A lower bound worked in full for the aminoxyl radical (H₂NO) with N–O at 1.5 Å, (3e, 3o)

The model geometry is Cs, with these bond lengths in Å: N–O 1.26; each N–H 1.02. Angles: H1–N–H2 118°, H1–N–O 120°. From there N–O is set to 1.5 Å, the pieces moving rigidly. H is the Coulomb Hamiltonian of 3 electrons in the 3 natural orbitals of a ²A′ CASSCF/STO-3G solution, with 7 inner orbitals (5 a′, 2 a″) kept full.

Orbitals (Cs labels; main atomic weights):
1 (a′): σ(N–O); O 2p 52%, N 2p 38%
2 (a′): O 2p
3 (a′): σ*(N–O); O 2p 45%, N 2p 35%

With E_pq = Σ_σ a†_pσ a_qσ, and leaving out the constant energy of the nuclei and inner orbitals, H = Σ h_pq E_pq + ½ Σ (pq|rs)(E_pq E_rs − δ_qr E_ps). The integrals below, rounded to whole millihartrees (mEh), define this finite model, whose lower bounds say nothing about the continuum. Those not related to them by permutation symmetry are zero.
h₁₁ = −1765, h₂₂ = −1615, h₃₃ = −1222, h₁₂ = −9, h₁₃ = 191, h₂₃ = −3
(11|11) = 644, (22|22) = 830, (33|33) = 691, (11|22) = 579, (11|33) = 653, (22|33) = 616
(12|12) = 23, (13|13) = 207, (23|23) = 34
(11|12) = 1, (11|13) = −21, (11|23) = −2, (12|13) = −8, (12|22) = 8, (12|23) = −20, (13|22) = −184, (13|23) = −3, (13|33) = −37, (22|23) = 4, (23|33) = 1

Enclose its lowest doublet energy E by a trial state and a certificate short enough to check.

Energy bounds are rounded outwards (lower ones down, upper ones up), and floors on eigenvalues and the certificate's constant are rounded down. Gaps come from the printed energies.

The determinant Φ with occupations |210⟩ has E₀ = 2h₁₁ + h₂₂ + (11|11) + 2(11|22) − (12|12) = −3366. These orthogonal functions have its spin:
E₃₁²Φ/2, with coupling to Φ (13|13) = 207, lies −2h₁₁ + 2h₃₃ − (11|11) + (33|33) − 2(11|22) + 2(22|33) + (12|12) − (23|23) = 1196 above it
E₃₂E₂₁Φ, with squared norm 2 and coupling to Φ h₁₃ + (11|13) + (12|23) + (13|22) = −34
On Φ and these, H − E₀ has the lower triangle [0; 207, 1196; −34, 10, 1062]. The coefficients 1, −0.17, 0.03 give E ≤ −3366 − 37.0018/1.0307 ≤ −3401.89. Full CI, which is numerically exact, gives E ≤ −3402.598, so the correlation energy E₀ − E is 36.598 mEh.

On 3 electrons, H is a sum over pairs of K = (h + h′)/2 + v, where h and h′ act on the pair's two electrons and v is their repulsion. A doublet has on average 1.5 singlet and 1.5 triplet pairs. Each costs at least K's lowest eigenvalue for its spin (the D condition). The normalized pair 11 has 2×(−1765)/2 + 644 = −1121.0, and 12 has (−1765 − 1615)/2 + 579 ± 23. Here are K's blocks, as rounded lower triangles, each with a floor on its eigenvalues that was proved by exact elimination.
Singlet 11, 12, 13, 22, 23, 33: [−1121.0; −4.9, −1088.0; 105.4, −11.5, −633.5; 23.0, 4.9, −28.3, −785.0; −11.3, −108.5, −7.5, 3.5, −768.5; 207.0, −4.2, 82.7, 34.0, −0.7, −531.0] ≥ −1198.0
Triplet 12, 13, 23: [−1134.0; 4.5, −1047.5; 68.5, −1.5, −836.5] ≥ −1149.3
So E ≥ −1.5×1198.0 − 1.5×1149.3 ≥ −3521.0, a gap of 324% of the correlation energy.

Holes give the Q condition. The full shell has the Fock elements F₁₁ = −1765 + 644 + 2×579 − 23 + 2×653 − 207 = 1113, F₂₂ = −1615 + 830 + 2×579 − 23 + 2×616 − 34 = 1548, F₃₃ = −1222 + 691 + 2×653 − 207 + 2×616 − 34 = 1766, F₁₂ = 3, F₁₃ = −215 and F₂₃ = 6, and the energy tr(h + F) = −175. Its 3 holes have −F for h and the same repulsion, and form 1.5 singlet and 1.5 triplet pairs.
Singlet 11, 12, 13, 22, 23, 33: [−469.0; −0.7, −728.5; 122.3, −13.0, −579.5; 23.0, 9.2, −28.3, −718.0; −11.3, −96.5, −4.5, 1.4, −1007.0; 207.0, −4.2, 99.7, 34.0, −2.8, −1075.0] ≥ −1147.6
Triplet 12, 13, 23: [−774.5; 3.0, −993.5; 56.5, 1.5, −1075.0] ≥ −1085.3
So E ≥ −175 − 1.5×1147.6 − 1.5×1085.3 ≥ −3524.4, a gap of 333%.

Subtracting squares first does better. Let γ_pq = ⟨E_pq⟩ and Γ_pq,rs = Σ_στ ⟨a†_pσ a†_qτ a_sτ a_rσ⟩ = Γ_qp,sr = Γ_rs,pq in a real state, so that ⟨H⟩ = Σ h_pq γ_pq + ½ Σ (pr|qs) Γ_pq,rs. ‖B‖² is ⟨B†B⟩ summed over any spin components, P†_pq = a†_p↑a†_q↓ + a†_q↑a†_p↓ (one term if p = q), and σ_pq = a†_p σ a_q with Pauli's matrices.
s₁ = ‖P†₁₃ + 0.6P†₁₁ + 0.1P†₃₃ − 0.03P†₁₂‖² = 2.3718 − 1.3609γ₁₁ − 0.0009γ₂₂ − 1.01γ₃₃ + 0.036γ₁₂ − 1.4γ₁₃ + 0.06γ₂₃ + 0.18Γ₁₁,₁₁ + 0.0009Γ₁₂,₁₂ + 0.0009Γ₁₂,₂₁ + Γ₁₃,₁₃ + Γ₁₃,₃₁ + 0.005Γ₃₃,₃₃ − 0.036Γ₁₁,₁₂ + 1.2Γ₁₁,₁₃ + 0.06Γ₁₁,₃₃ − 0.06Γ₁₂,₁₃ − 0.06Γ₁₂,₃₁ − 0.006Γ₁₂,₃₃ + 0.2Γ₁₃,₃₃
s₂ = ‖σ₁₃ − 0.17σ₃₁ + 0.07σ₂₂ + 0.01σ₂₁‖² = 0.087γ₁₁ + 0.0147γ₂₂ + 3γ₃₃ + 0.0042γ₁₂ − 0.0002Γ₁₂,₁₂ − 0.0001Γ₁₂,₂₁ − 2.0578Γ₁₃,₁₃ − 1.0289Γ₁₃,₃₁ − 0.0147Γ₂₂,₂₂ − 0.06Γ₁₁,₂₃ + 1.02Γ₁₁,₃₃ + 0.0068Γ₁₂,₁₃ − 0.0042Γ₁₂,₂₂ − 0.2324Γ₁₂,₂₃ + 0.0034Γ₁₂,₃₁ − 0.1162Γ₁₂,₃₂
s₃ = ‖P†₂₂ + 0.27P†₁₁‖² = 1.0729 − 0.0729γ₁₁ − γ₂₂ + 0.03645Γ₁₁,₁₁ + 0.5Γ₂₂,₂₂ + 0.27Γ₁₁,₂₂
s₄ = ‖P†₁₁ − 0.62P†₁₃ − 0.25P†₁₂ + 0.18P†₃₃‖² = 1.9262 − 1.4469γ₁₁ − 0.0625γ₂₂ − 0.4168γ₃₃ + 0.5γ₁₂ + 1.4632γ₁₃ − 0.31γ₂₃ + 0.5Γ₁₁,₁₁ + 0.0625Γ₁₂,₁₂ + 0.0625Γ₁₂,₂₁ + 0.3844Γ₁₃,₁₃ + 0.3844Γ₁₃,₃₁ + 0.0162Γ₃₃,₃₃ − 0.5Γ₁₁,₁₂ − 1.24Γ₁₁,₁₃ + 0.18Γ₁₁,₃₃ + 0.31Γ₁₂,₁₃ + 0.31Γ₁₂,₃₁ − 0.09Γ₁₂,₃₃ − 0.2232Γ₁₃,₃₃

In ⟨H⟩ − 233.5s₁ − 169.1s₂ − 56s₃ − 10.2s₄, these coefficients change:
constant: −2.3718×233.5 − 1.0729×56 − 1.9262×10.2 ≥ −633.55
γ₁₁: −1765 + 1.3609×233.5 − 0.087×169.1 + 0.0729×56 + 1.4469×10.2 ≈ −1443.1
γ₂₂: −1615 + 0.0009×233.5 − 0.0147×169.1 + 56 + 0.0625×10.2 ≈ −1560.64
γ₃₃: −1222 + 1.01×233.5 − 3×169.1 + 0.4168×10.2 ≈ −1489.21
γ₁₂: −18 − 0.036×233.5 − 0.0042×169.1 − 0.5×10.2 ≈ −32.22
γ₁₃: 382 + 1.4×233.5 − 1.4632×10.2 ≈ 693.98
γ₂₃: −6 − 0.06×233.5 + 0.31×10.2 ≈ −16.85
Γ₁₁,₁₁: 322 − 0.18×233.5 − 0.03645×56 − 0.5×10.2 ≈ 272.83
Γ₁₂,₁₂: 579 − 0.0009×233.5 + 0.0002×169.1 − 0.0625×10.2 ≈ 578.19
Γ₁₂,₂₁: 23 − 0.0009×233.5 + 0.0001×169.1 − 0.0625×10.2 ≈ 22.17
Γ₁₃,₁₃: 653 − 233.5 + 2.0578×169.1 − 0.3844×10.2 ≈ 763.55
Γ₁₃,₃₁: 207 − 233.5 + 1.0289×169.1 − 0.3844×10.2 ≈ 143.57
Γ₂₂,₂₂: 415 + 0.0147×169.1 − 0.5×56 ≈ 389.49
Γ₃₃,₃₃: 345.5 − 0.005×233.5 − 0.0162×10.2 ≈ 344.17
Γ₁₁,₁₂: 2 + 0.036×233.5 + 0.5×10.2 ≈ 15.51
Γ₁₁,₁₃: −42 − 1.2×233.5 + 1.24×10.2 ≈ −309.55
Γ₁₁,₂₂: 23 − 0.27×56 = 7.88
Γ₁₁,₂₃: −16 + 0.06×169.1 ≈ −5.85
Γ₁₁,₃₃: 207 − 0.06×233.5 − 1.02×169.1 − 0.18×10.2 ≈ 18.67
Γ₁₂,₁₃: −4 + 0.06×233.5 − 0.0068×169.1 − 0.31×10.2 ≈ 5.7
Γ₁₂,₂₂: 16 + 0.0042×169.1 ≈ 16.71
Γ₁₂,₂₃: −40 + 0.2324×169.1 ≈ −0.7
Γ₁₂,₃₁: −16 + 0.06×233.5 − 0.0034×169.1 − 0.31×10.2 ≈ −5.73
Γ₁₂,₃₂: −368 + 0.1162×169.1 ≈ −348.35
Γ₁₂,₃₃: −6 + 0.006×233.5 + 0.09×10.2 ≈ −3.68
Γ₁₃,₃₃: −74 − 0.2×233.5 + 0.2232×10.2 ≈ −118.42
Sharing each, unrounded, among its equal moments gives new integrals, and a new K.
Singlet 11, 12, 13, 22, 23, 33: [−897.44; −0.43, −901.51; 26.47, −4.23, −559.04; 7.88, 0.43, −28.28, −781.67; −4.14, −1.03, −11.05, −0.30, −874.93; 18.67, −2.60, 161.62, 34.00, −4.54, −800.88] ≥ −901.69
Triplet 12, 13, 23: [−945.85; 1.50, −846.17; 0.33, −5.05, −942.93] ≥ −945.94
So E ≥ −633.55 − 1.5×901.69 − 1.5×945.94 ≥ −3405.00, a gap of 6.6%, and with the short trial state −3405.00 ≤ E ≤ −3401.89.

What each square buys, with the weights optimized afresh each time:
square | E ≥ with those up to it | E ≥ with all but it
s₁ | −3442.6 | −3513.0
s₂ | −3421.8 | −3436.0
s₃ | −3407.0 | −3419.5
s₄ | −3405.0 | −3407.0

A semidefinite program over all squares of aa, a†a† and a†a (DQG) certifies −3403.251 (a gap of 1.8%, in 0.03 s). Adding T1 and T2′, the sums of two squares of cubic operators whose three-electron terms cancel, gives −3402.599 (exact but for rounding).